Density-matrix bounds for H₃NO and As at infinite separation

A is ammonia oxide (H₃NO). The model geometry is C3v, with these bond lengths in Å: N–O 1.31; each N–H 1.05. Angle: H1–N–H2 103°. H_A is its Coulomb Hamiltonian in the natural orbitals of a ¹A′ CASSCF(6,6)/cc-pVDZ solution (Cs labels), with 6 inner orbitals (5 a′, 1 a″) kept full. It is counted from the determinant with occupations |222000⟩, at −130.9455 hartree.
1 (a′): σ(N–H); H 1s 37%, N 2s 32%, N 2p 29%
2 (a′): σ(N–H1); N 2p 60%, H1 1s 26%
3 (a″): σ(N–H2, N–H3); N 2p 60%, H2/H3 1s 39%
4 (a′): σ*(N–H1); H1 1s 38%, N 2p 33%
5 (a″): σ*(N–H2, N–H3); H2/H3 1s 57%, N 2p 33%
6 (a′): σ*(N–H); H 1s 55%, N 2s 24%

B is the quartet As atom. H_B is its Coulomb Hamiltonian in the natural orbitals of a ⁴Au CASSCF(3,3)/def2-SVP solution (D2h labels), with 15 inner orbitals (6 ag, 1 b₁g, 1 b₂g, 1 b₃g, 2 b₁u, 2 b₂u, 2 b₃u) kept full. It is counted from the determinant with occupations |111⟩, at −2233.9161 hartree.
7 (b₁u), 8 (b₂u), 9 (b₃u): 4p

E is the lowest energy, in millihartree (mEh), of H = H_A + H_B with 9 electrons, in any spin and shared in any way between these fixed orbitals. This finite model is defined by its integrals in double precision, and its lower bounds say nothing about the continuum. Does a lower bound for the whole equal the sum of those for the parts?

Energy bounds are rounded outwards (lower ones down, upper ones up). The gaps and percentages that follow come from the printed numbers.

⟨H⟩ is linear in the one- and two-electron density matrices (the moments), so its minimum under conditions that every state obeys is a lower bound, here certified in interval arithmetic. The minimizing moments are called the optimum. With annihilators a, occupations n = a†a and their total N, ⟨Y†Y⟩ ≥ 0 for any linear combination Y of monomials aa (D), a†a† (Q) or a†a (G). For aaa (T1) or a†aa (T2), the three-electron terms cancel in ⟨Y†Y + YY†⟩ ≥ 0. T2′ is ⟨Y†Y + CC†⟩ ≥ 0, where C is of type a†aa and Y adds single annihilators to it.

With 6 electrons, A's lowest singlet has the leading weights |222000⟩ 0.966, |112101⟩ 0.0057, |121011⟩ 0.0057, |202200⟩ 0.0053. H conserves N_A, the number of electrons on A, so each part can be bounded alone at each charge, by DQG from below and full CI from above.
N_A | charges | spins of the trial states | E_A in | E_B in | sum in
4 | H₃NO²⁺ + As²⁻ | 1, 1/2 | [1701.2, 1709.6] | [466.9, 467.0] | [2168.1, 2176.6]
5 | H₃NO⁺ + As⁻ | 1/2, 1 | [581.7, 600.9] | [70.8, 70.9] | [652.5, 671.8]
6 | H₃NO + As | 0, 3/2 | [−81.986, −77.745] | [−0.001, 0.001] | [−81.987, −77.744]
7 | H₃NO⁻ + As⁺ | 1/2, 1 | [530.5, 553.3] | [367.7, 367.8] | [898.2, 921.1]
8 | H₃NO²⁻ + As²⁺ | 1, 1/2 | [1576.0, 1592.1] | [1060.7, 1060.8] | [2636.7, 2652.9]
By the same method, the other splits lie above 4587. So −81.987 ≤ E ≤ −77.744, and this model's lowest split is H₃NO + As. T1 and T2′ on each part raise the lower bound to −77.903. The trial energy of H₃NO⁺ + As⁻ is 749.544 mEh higher. This transfer energy is not the real species', since the orbitals were optimized for H₃NO + As, and favour those charges. The correlation energy, −E, is thus 77.744 mEh.

Now bound all 9 orbitals together, with spin-averaged moments and only ⟨X(N − 9)⟩ = 0 for X = 1 or a†a. The integer cuts are ⟨(N_A − j)(N_A − j − 1)⟩ ≥ 0 for whole j, which hold since no integer lies between j and j + 1. Gaps are to the numerically exact trial energy, −77.744. The last four columns are rounded, uncertified moments of each optimum.
conditions | E ≥ | gap over correlation energy | seconds | ⟨N_A⟩ | its variance | ⟨H_A⟩ | ⟨H_B⟩
DQ | −2576 | 3213% | 0.08 | 6.000 | −6.000 | −1599.7 | −975.6
DQ, and variance ≥ 0 | −542 | 597% | 0.09 | 6.000 | 0.000 | −541.3 | 0.0
DQG | −82.00 | 5.5% | 0.2 | 6.000 | 0.000 | −82.0 | 0.0
DQG+T1 | −78.788 | 1.3% | 0.4 | 6.000 | 0.000 | −78.8 | 0.0
DQG, plus T1 and T2′ on each part | −78.002 | 0.33% | 1.0 | 6.000 | 0.000 | −78.1 | 0.1
DQG+T1+T2′ | −77.902 | 0.20% | 2.3 | 6.000 | 0.000 | −77.9 | 0.0
DQG and integer cuts | −81.99 | 5.5% | 0.2 | 6.000 | 0.000 | −82.0 | 0.0
DQG+T1+T2′ and integer cuts | −77.902 | 0.20% | 2.2 | 6.000 | 0.000 | −77.9 | 0.0

DQ allows a negative variance, which G forbids with Y = N_A − 6.000. Variance ≥ 0 alone brings 82% of G's gain. DQG on the whole agrees with DQG on the parts to about the last printed digit. Its occupations are 1.98, 1.97, 1.97, 0.03, 0.03, 0.02, 1.00, 1.00, 1.00, against 1.98, 1.97, 1.97, 0.02, 0.02, 0.02, 1.00, 1.00, 1.00 in Ψ, the product of the two trial states, each averaged over its spin.

The DQG optimum violates T1 within one part, for example on orbitals 1 [A: σ(N–H)], 4 [A: σ*(N–H1)] and 6 [A: σ*(N–H)]. Take Y₁ = a₄↓a₄↑a₁↑ and Y₂ = a₆↓a₆↑a₁↑ (braces are anticommutators).
rounded mean of | Ψ | DQG
{Y₁†, Y₁} = n₁↑n₄↑n₄↓ + (1−n₁↑)(1−n₄↑)(1−n₄↓) = 1 − n₁↑ − n₄↑ − n₄↓ + n₁↑n₄↑ + n₁↑n₄↓ + n₄↑n₄↓ | 0.0114 | 0.0121
{Y₂†, Y₂} = n₁↑n₆↑n₆↓ + (1−n₁↑)(1−n₆↑)(1−n₆↓) | 0.0024 | −0.0004
{Y₁†, Y₂} = [n₁↑ + (1−n₁↑)]a†₄↑a†₄↓a₆↓a₆↑ = a†₄↑a†₄↓a₆↓a₆↑ | 0.0033 | 0.0036
The last column's −0.0004 for Y₂ is already impossible, and the cross term makes it worse. For Y = Y₁ − 3Y₂, ⟨Y†Y + YY†⟩ = 0.0121 − 9×0.0004 − 6×0.0036 = −0.0131, against 0.0132 in Ψ. Adding this 2×2 block gives E ≥ −81.97, closing 0.7% of the gap.

The DQG optimum violates T2 within one part, for example on orbitals 1 [A: σ(N–H)], 4 [A: σ*(N–H1)] and 6 [A: σ*(N–H)]. Take Y₁ = a†₆↓a₄↑a₁↑ and Y₂ = a†₄↓a₆↑a₁↑.
rounded mean of | Ψ | DQG
{Y₁†, Y₁} = n₁↑n₄↑(1−n₆↓) + (1−n₁↑)(1−n₄↑)n₆↓ = n₆↓ + n₁↑n₄↑ − n₁↑n₆↓ − n₄↑n₆↓ | 0.0115 | 0.0121
{Y₂†, Y₂} = n₁↑(1−n₄↓)n₆↑ + (1−n₁↑)n₄↓(1−n₆↑) | 0.0030 | 0.0001
{Y₁†, Y₂} = −[n₁↑ + (1−n₁↑)]a†₄↑a†₄↓a₆↓a₆↑ = −a†₄↑a†₄↓a₆↓a₆↑ | −0.0033 | −0.0036
In the last column the cross term's size exceeds the Cauchy–Schwarz limit √(0.0121×0.0001) = 0.0011. For Y = Y₁ + 3Y₂, ⟨Y†Y + YY†⟩ = 0.0121 + 9×0.0001 − 6×0.0036 = −0.0086, against 0.0187 in Ψ. Adding this 2×2 block gives E ≥ −81.98, closing 0.5% of the gap. Some other tries are left out.